Order of two Bloch levels at k = (1/2, 1/2, 0) in a body-centred tetragonal lattice with space group I4₁/amd

A particle in the infinite continuum has H = −∇² + V, with

V = −C₁ − 0.6 C₂
C₁ = cos x cos z − sin y sin z
C₂ = cos 2x cos 2z + cos 2y cos 2z

The coordinates are the phases bᵢ·r of the conventional cell's reciprocal basis, so ∇² = ∂x² + ∂y² + 0.25∂z², with energies in units of ħ²b₁²/2m. Reciprocal vectors G = (h, j, l) have integer entries with h + j + l even, and |G|² = h² + j² + 0.25l².

At Bloch vector k = (1/2, 1/2, 0), sector A is even under (x, y, z) → (−y + π/2, −x + π/2, −z + 3π/2), and odd under (−x, −y + π, z). Sector B is even under (−x, −y + π, z) and (−y + π/2, −x + π/2, −z + 3π/2). Bound their lowest levels, E_A and E_B, and Δ = E_B − E_A.

Bounds are rounded outwards (lower ones down, upper ones up), and each term in a sum's upper bound is rounded up. Percentages and bounds on Δ come from the printed numbers.

Term by term V ≥ −(1×2 + 0.6×2) = −3.2, and subdividing the cell proves V ≥ v = −2.21.

Sector A has symmetrized waves of kinetic energy 0.75, 1.5, 2.5, …, of which eight are needed.

function | kinetic energy t | mean square
f₁ = cos(x/2 − y/2 + z) + sin(x/2 − y/2 − z) | 0.75 | 1
f₂ = cos(x/2 + y/2) cos 2z − sin(x/2 + y/2) cos 2z | 1.5 | 1/2
f₃ = cos(3x/2 − y/2) + sin(3x/2 − y/2) + cos(x/2 − 3y/2) − sin(x/2 − 3y/2) | 2.5 | 2
f₄ = cos(3x/2 + y/2 + z) − sin(3x/2 + y/2 − z) + sin(x/2 + 3y/2 + z) + cos(x/2 + 3y/2 − z) | 2.75 | 2
f₅ = cos(3x/2 − y/2 + 2z) + sin(3x/2 − y/2 − 2z) − cos(x/2 − 3y/2 + 2z) + sin(x/2 − 3y/2 − 2z) | 3.5 | 2
f₆ = sin(3x/2 + y/2 + 3z) − cos(3x/2 + y/2 − 3z) − cos(x/2 + 3y/2 + 3z) − sin(x/2 + 3y/2 − 3z) | 4.75 | 2
f₇ = sin(5x/2 − y/2 + z) + cos(5x/2 − y/2 − z) + sin(x/2 − 5y/2 + z) + cos(x/2 − 5y/2 − z) | 6.75 | 2
f₈ = cos(5x/2 − y/2 + 3z) + sin(5x/2 − y/2 − 3z) + cos(x/2 − 5y/2 + 3z) + sin(x/2 − 5y/2 − 3z) | 8.75 | 2

C₁f₁ = (1/2) f₂ + (1/4) f₃ + (1/4) f₅
C₂f₁ = (1/4) f₄ − (1/4) f₆ + (1/4) f₇ + (1/4) f₈
Vf₁ = −0.5 f₂ − 0.25 f₃ − 0.15 f₄ − 0.25 f₅ + 0.15 f₆ − 0.15 f₇ − 0.15 f₈

So f₁ has energy θ = 0.75, and squared couplings (after normalization) w₂ = 0.5²/2 = 0.125, w₃ = 0.25²×2 = 0.125, w₄ = 0.15²×2 = 0.045, w₅ = 0.25²×2 = 0.125, w₆ = 0.15²×2 = 0.045, w₇ = 0.15²×2 = 0.045 and w₈ = 0.15²×2 = 0.045. W = V − v is nonnegative with mean 2.21 in f₁, so Cauchy–Schwarz gives W ≥ |Wf₁⟩⟨Wf₁|/⟨f₁, Wf₁⟩ (Aronszajn). This rank-one term lifts the lowest level of −∇² + v from −1.46 to at least E, for any E between that and the next level, −0.71, at which Σ w/(t + v − E) ≤ 2.21²/(E + 1.46) − 2.21. At E = −0.74 the left side is 0.125/0.03 + 0.125/1.03 + 0.045/1.28 + 0.125/2.03 + 0.045/3.28 + 0.045/5.28 + 0.045/7.28 ≤ 4.167 + 0.122 + 0.036 + 0.062 + 0.014 + 0.009 + 0.007 = 4.417 and the right is at least 4.573, so E_A ≥ −0.74. V averages 0 in f₂, so f₁ + u f₂ has energy (0.75 − 0.5 u + 0.75 u²)/(1 + 0.5 u²), and u = 0.56 gives E_A ≤ 0.61.

Sector B starts at t = 0.5, 0.75, 1.5, …, of which eight are needed.

function | t | mean square
g₁ = cos(x/2 + y/2) + sin(x/2 + y/2) | 0.5 | 1
g₂ = sin(x/2 − y/2 + z) − cos(x/2 − y/2 − z) | 0.75 | 1
g₃ = cos(3x/2 + y/2 + z) + sin(3x/2 + y/2 − z) + sin(x/2 + 3y/2 + z) − cos(x/2 + 3y/2 − z) | 2.75 | 2
g₄ = sin(3x/2 + y/2 + z) + cos(3x/2 + y/2 − z) + cos(x/2 + 3y/2 + z) − sin(x/2 + 3y/2 − z) | 2.75 | 2
g₅ = cos(3x/2 − y/2 + 2z) − sin(3x/2 − y/2 − 2z) + cos(x/2 − 3y/2 + 2z) + sin(x/2 − 3y/2 − 2z) | 3.5 | 2
g₆ = sin(3x/2 − y/2 + 2z) − cos(3x/2 − y/2 − 2z) − sin(x/2 − 3y/2 + 2z) − cos(x/2 − 3y/2 − 2z) | 3.5 | 2
g₇ = cos(5x/2 + y/2 + 2z) + sin(5x/2 + y/2 − 2z) + sin(x/2 + 5y/2 + 2z) + cos(x/2 + 5y/2 − 2z) | 7.5 | 2
g₈ = sin(5x/2 + y/2 + 2z) + cos(5x/2 + y/2 − 2z) + cos(x/2 + 5y/2 + 2z) + sin(x/2 + 5y/2 − 2z) | 7.5 | 2

C₁g₁ = −(1/2) g₂ + (1/4) g₃ + (1/4) g₄
C₂g₁ = (1/4) g₅ − (1/4) g₆ + (1/4) g₇ + (1/4) g₈
Vg₁ = 0.5 g₂ − 0.25 g₃ − 0.25 g₄ − 0.15 g₅ + 0.15 g₆ − 0.15 g₇ − 0.15 g₈

Here θ = 0.5, and w₂ = 0.5² = 0.25, w₃ = 0.25²×2 = 0.125, w₄ = 0.25²×2 = 0.125, w₅ = 0.15²×2 = 0.045, w₆ = 0.15²×2 = 0.045, w₇ = 0.15²×2 = 0.045 and w₈ = 0.15²×2 = 0.045. Now W has mean 2.21, and E = −1.48 lies between −1.71 and −1.46. The sum is 0.25/0.02 + 0.25/2.02 + 0.09/2.77 + 0.09/6.77 ≤ 12.500 + 0.124 + 0.033 + 0.014 = 12.671, against 2.21²/0.23 − 2.21 ≥ 19.025, so E_B ≥ −1.48. V averages 0 in g₂, so g₁ + u g₂ has energy (0.5 + u + 0.75 u²)/(1 + u²), and u = −0.78 gives E_B ≤ 0.11.

So far −2.09 ≤ Δ ≤ 0.85, which leaves the order open. Now let P project on a sector's n functions of least kinetic energy, listed above or not. Ritz's upper bound ignores the rest. Schur's lower bound keeps the couplings to them, but lowers V to −2.21 among them. Aronszajn's lowers W = V + 2.21 ≥ 0 to WP(PWP)⁻¹PW, and also bounds the second level, which Temple's inequality needs.

sector | n | Ritz (upper) | Schur | Aronszajn | Temple | (upper − best lower)/splitting | time
A | 1 | 0.75 | −0.81 | −0.74 | no bound | 316% | 5 ms
A | 3 | 0.52 | 0.04 | 0.13 | no bound | 83% | 4 ms
A | 8 | 0.422 | 0.331 | 0.339 | 0.113 | 18% | 5 ms
A | 20 | 0.375 | 0.363 | 0.363 | 0.299 | 2.5% | 6 ms
A | 49 | 0.36634 | 0.36573 | 0.36574 | 0.35942 | 0.13% | 12 ms
A | 111 | 0.3658225 | 0.3658173 | 0.3658174 | 0.3657161 | 0.0011% | 35 ms
B | 1 | 0.50 | −1.59 | −1.48 | no bound | 419% | 4 ms
B | 3 | 0.08 | −0.39 | −0.31 | −3.46 | 83% | 5 ms
B | 7 | −0.02 | −0.19 | −0.17 | −0.44 | 32% | 5 ms
B | 18 | −0.087 | −0.113 | −0.112 | −0.235 | 5.3% | 6 ms
B | 40 | −0.10584 | −0.10647 | −0.10645 | −0.11317 | 0.13% | 10 ms
B | 91 | −0.106358 | −0.106372 | −0.106372 | −0.106625 | 0.0030% | 24 ms
B | 205 | −0.10637070 | −0.10637073 | −0.10637073 | −0.10637125 | 6.4×10⁻⁶% | 90 ms

Hence −0.47219323 ≤ Δ ≤ −0.47218810, and B is lower. Among all the levels at this k (uncertified), E_A is shared by bands 3 and 4 and E_B is shared by bands 1 and 2.

First-order perturbation theory gives Δ = −0.25. Second order gives 0.75 − 0.125/0.75 − 0.125/1.75 − 0.045/2 − 0.125/2.75 − 0.045/4 − 0.045/6 − 0.045/8 ≈ 0.420 for A, which is provably too high, by about 11% of |Δ|. For B it gives 0.5 − 0.25/0.25 − 0.25/2.25 − 0.09/3 − 0.09/7 ≈ −0.654, which is provably too low, by about 116% of |Δ|.

Against E_A ≈ 0.3658, at n = 8 the Ritz value, 0.4217, is 0.0559 too high and the Schur bound, 0.3312, is 0.0346 too low. The omitted part of the state has mean kinetic energy 5.7 and mean potential −0.5 (uncertified), where the bound assumes −2.21. Giving every omitted function the least of their kinetic energies, 4.5, makes the Schur bound 0.2730, which multiplies its error by 2.7. Using the floor −3.2 instead makes the Schur bound 0.2798, which multiplies its error by 2.5.